The dipole polarizability of a Coulomb tail with a modified core, in three dimensions

One particle moves in the 3D continuum with H = −½∇² + V and V = −2/(r + 1). The positive function ψ = (1 + r) exp(−r) solves Hψ = Eψ with E = −1/2, and so is the ground state. For W = r cos θ, bound α = 2⟨Wψ|(H − E)⁻¹|Wψ⟩/⟨ψ|ψ⟩ from both sides, using only averages in ψ. Bounds are rounded outwards. Widths are taken from the printed bounds; other table entries, intermediate steps and diagnostics use unrounded values.

As an exception, percentages come from the printed numbers.

The density ψ² has ⟨r⟩ = 15/7, ⟨r²⟩ = 81/14, ⟨r³⟩ = 75/4 and ⟨r⁴⟩ = 495/7. With u = rψ′/ψ, ⟨u²⟩ = 45/14, ⟨u²r⟩ = 45/4 and ⟨u²r²⟩ = 45, and by parts ⟨2urᵏ⟩ = −(k + 3)⟨rᵏ⟩. The angular factor Y = cos θ has mean square 1/3, and −r²∇²Y = 2Y.

For a trial response Fψ, the energy above E is ½⟨|∇F|²⟩, so Hylleraas's principle reads α ≥ ⟨4FW − |∇F|²⟩. With F = f(r)Y this is (1/3)⟨4fr − f′² − 2f²/r²⟩. The best multiple of r gives Kirkwood's α ≥ (1/3)×(81/7)²/3 = 729/49 ≈ 14.87. Adding r² gives the matrix [3, 60/7; 60/7, 243/7] and source v = (81/7, 75/2), so f = 437r/167 + 145r²/334 and α ≥ (1/3)×(217713/4676) = 72571/4676 ≈ 15.519.

From above, take any flow J that carries the induced charge, −∇·(ψ²J) = 2ψ²W. Then ⟨4FW − |∇F|²⟩ = ⟨|J|² − |J − ∇F|²⟩, so α ≤ ⟨|J|²⟩ (Thomson's principle), with no need for a gap. For J = aY r̂ + br∇Y, any a(r) fixes 2b = 2r² + ra′ + (2 + 2u)a, and α ≤ (1/3)⟨a² + 2b²⟩. A purely angular flow gives α ≤ (2/3)⟨r⁴⟩ = 330/7 ≈ 47.15. For a = c, the bound is (1/6)[1980/7 − 2×(243/7)c + Bc²], with B = 4×(45/14) − 6 = 48/7. At c = 81/16 it is α ≤ 3999/224 ≈ 17.86. Two terms have B = [48/7, 135/7; 135/7, 981/14] and the source 3v, so a = 477/197 + 185r/197 and α ≤ 85641/5516 ≈ 15.526.

With n terms on each side (powers 1, 2, 3, 4, … in f, and one lower in a):
n | ms | α ≥ | α ≤ | width/α
1 | 1 | 14.8 | 17.9 | 20%
2 | 2 | 15.5198 | 15.5260 | 0.040%
3 | 4 | 15.5221 | 15.5238 | 0.011%
4 | 7 | 15.52259 | 15.52311 | 0.0033%
6 | 17 | 15.522750 | 15.522821 | 0.00046%
8 | 29 | 15.522765 | 15.522779 | 9.0×10⁻⁵%
12 | 67 | 15.52276819 | 15.52276890 | 4.6×10⁻⁶%

Before rounding, the width is exactly ⟨|J − ∇F|²⟩. The flow accounts for 77% of it at n = 1 and 52% at n = 2. Kirkwood's value, 729/49, is 4.2% too low. Read backwards with the last row, Unsöld's α ≤ 2⟨W²⟩/Δ limits the gap Δ from E to this channel's spectrum to at most 0.2485. The continuum is 1/2 above E, so the channel holds a bound state.